Ising chain of six spins with a mode that stretches one bond and shortens another

With Pauli matrices X, Y, Z, and no cut-off on the quanta, whose energy is the unit,
H = h + a†a + gV(a + a†), g = 0.6,
h = X₁ + X₂ + X₃ + X₄ + X₅ + X₆ − 0.25(Z₁Z₂ + Z₂Z₃ + Z₃Z₄ + Z₄Z₅ + Z₅Z₆),
V = −Z₂Z₃ + Z₅Z₆.
Enclose the lowest energy E.

Bounds are rounded outwards (lower ones down, upper ones up). Gaps come from the printed numbers.

h has the lowest level −6.078. With |A|² = A†A, dropping |a + gV|² leaves h − 0.36V² ≥ −6.854, where
V² = 2 − 2Z₂Z₃Z₅Z₆.
The bound ignores the commutators
C = [h, V] = 2i(Y₂Z₃ + Z₂Y₃ − Y₅Z₆ − Z₅Y₆),
D = [V, C] = −4(X₂ + X₃ + X₅ + X₆),
C†C = 16 + 8(X₂X₃ + X₅X₆) − 8(Y₂Z₃Y₅Z₆ + Y₂Z₃Z₅Y₆ + Z₂Y₃Y₅Z₆ + Z₂Y₃Z₅Y₆).

Eigenstates have ⟨[H, Va]⟩ = ⟨(C − V)a − gV²⟩ = 0. Adding cg times this and its adjoint turns the square into |a + g(1 − c)V − gcC|², and leaves h − g²[(1 + c²)V² − c(1 − c)D + c²C†C]. Its lowest level, a lower bound on E for any c, is at least −6.613 at c = 0.05, −6.452 at 0.1, −6.372 at 0.15, −6.380 at 0.2 and −6.484 at 0.25 (near the best of eleven values tried, 20 ms in all). For c = 0.15 the operator is
h − 0.3681V² + 0.0459D − 0.0081C†C = −0.8658 + X₁ + X₄ + 0.8164(X₂ + X₃ + X₅ + X₆) − 0.25(Z₁Z₂ + Z₂Z₃ + Z₃Z₄ + Z₄Z₅ + Z₅Z₆) − 0.0648(X₂X₃ + X₅X₆) + 0.0648(Y₂Z₃Y₅Z₆ + Y₂Z₃Z₅Y₆ + Z₂Y₃Y₅Z₆ + Z₂Y₃Z₅Y₆) + 0.7362Z₂Z₃Z₅Z₆.

The adiabatic bound works with the coordinate q = (a + a†)/2 instead. The zero-point energy of an oscillator of frequency κ gives a†a ≥ (1 − κ²)q² − (1 − κ)/2, and what is left can be minimized at each q. The lowest level of h + 1.2qV is concave in q, so it lies above its chords, and its slope is at most 2.4 in size. At q = −1.4, −1.2, …, 1.4 it is at least −7.296, −7.001, −6.738, −6.511, −6.327, −6.191, −6.107, −6.079, −6.107, −6.192, −6.328, −6.513, −6.739, −7.003, −7.297. With κ = 0.55 the worst piece is −6.022 − 0.425q + 0.6975q² − 0.225, at q ≈ 0.305, so E ≥ −6.312. A finer and wider grid gives −6.303 at κ = 0.6, and a coherent state at q = 0 gives E ≤ −6.078.

Ritz gives −6.219 with 1 quantum, −6.2446 with 2 and −6.25200 with 4. From below, E ≥ x if every 64×64 pivot Fₙ = h + n − x − (n + 1)g²VFₙ₊₁⁻¹V is positive, where a completed square shows Fₙ ≥ n/2 for large n. With that and Ritz at 19 quanta, E is in [−6.2522497, −6.2522496] (0.1 s). Relative to the shift from h's level (≈ 0.174) the gaps are 346% (square), 69% (commutator) and 29% (adiabatic).

uncertified means | h | V² | D | C†C
lowest level at c = 0 | −6.01 | 2.33 | 15.60 | 26.27
at c = 0.15 | −6.04 | 2.26 | 15.64 | 27.30
Ritz state, with ⟨a†a⟩ ≈ 0.086 | −5.90 | 2.15 | 15.10 | 31.58

As g varies, with the lower bounds on the left:
g | square | commutator (c) | adiabatic (κ) | E | coherent state
0.15 | −6.123 | −6.095 (0.15) | −6.094 (0.97) | [−6.088, −6.087] | −6.078
0.3 | −6.260 | −6.145 (0.15) | −6.129 (0.9) | [−6.116, −6.115] | −6.078
0.45 | −6.499 | −6.234 (0.15) | −6.204 (0.75) | [−6.167, −6.166] | −6.078
0.6 | −6.854 | −6.372 (0.15) | −6.303 (0.6) | [−6.253, −6.252] | −6.078
0.9 | −7.999 | −6.900 (0.15) | −7.019 (0.1) | [−6.726, −6.725] | −6.547
1.2 | −9.870 | −8.814 (0.1) | −9.024 (0.05) | [−8.569, −8.568] | −8.533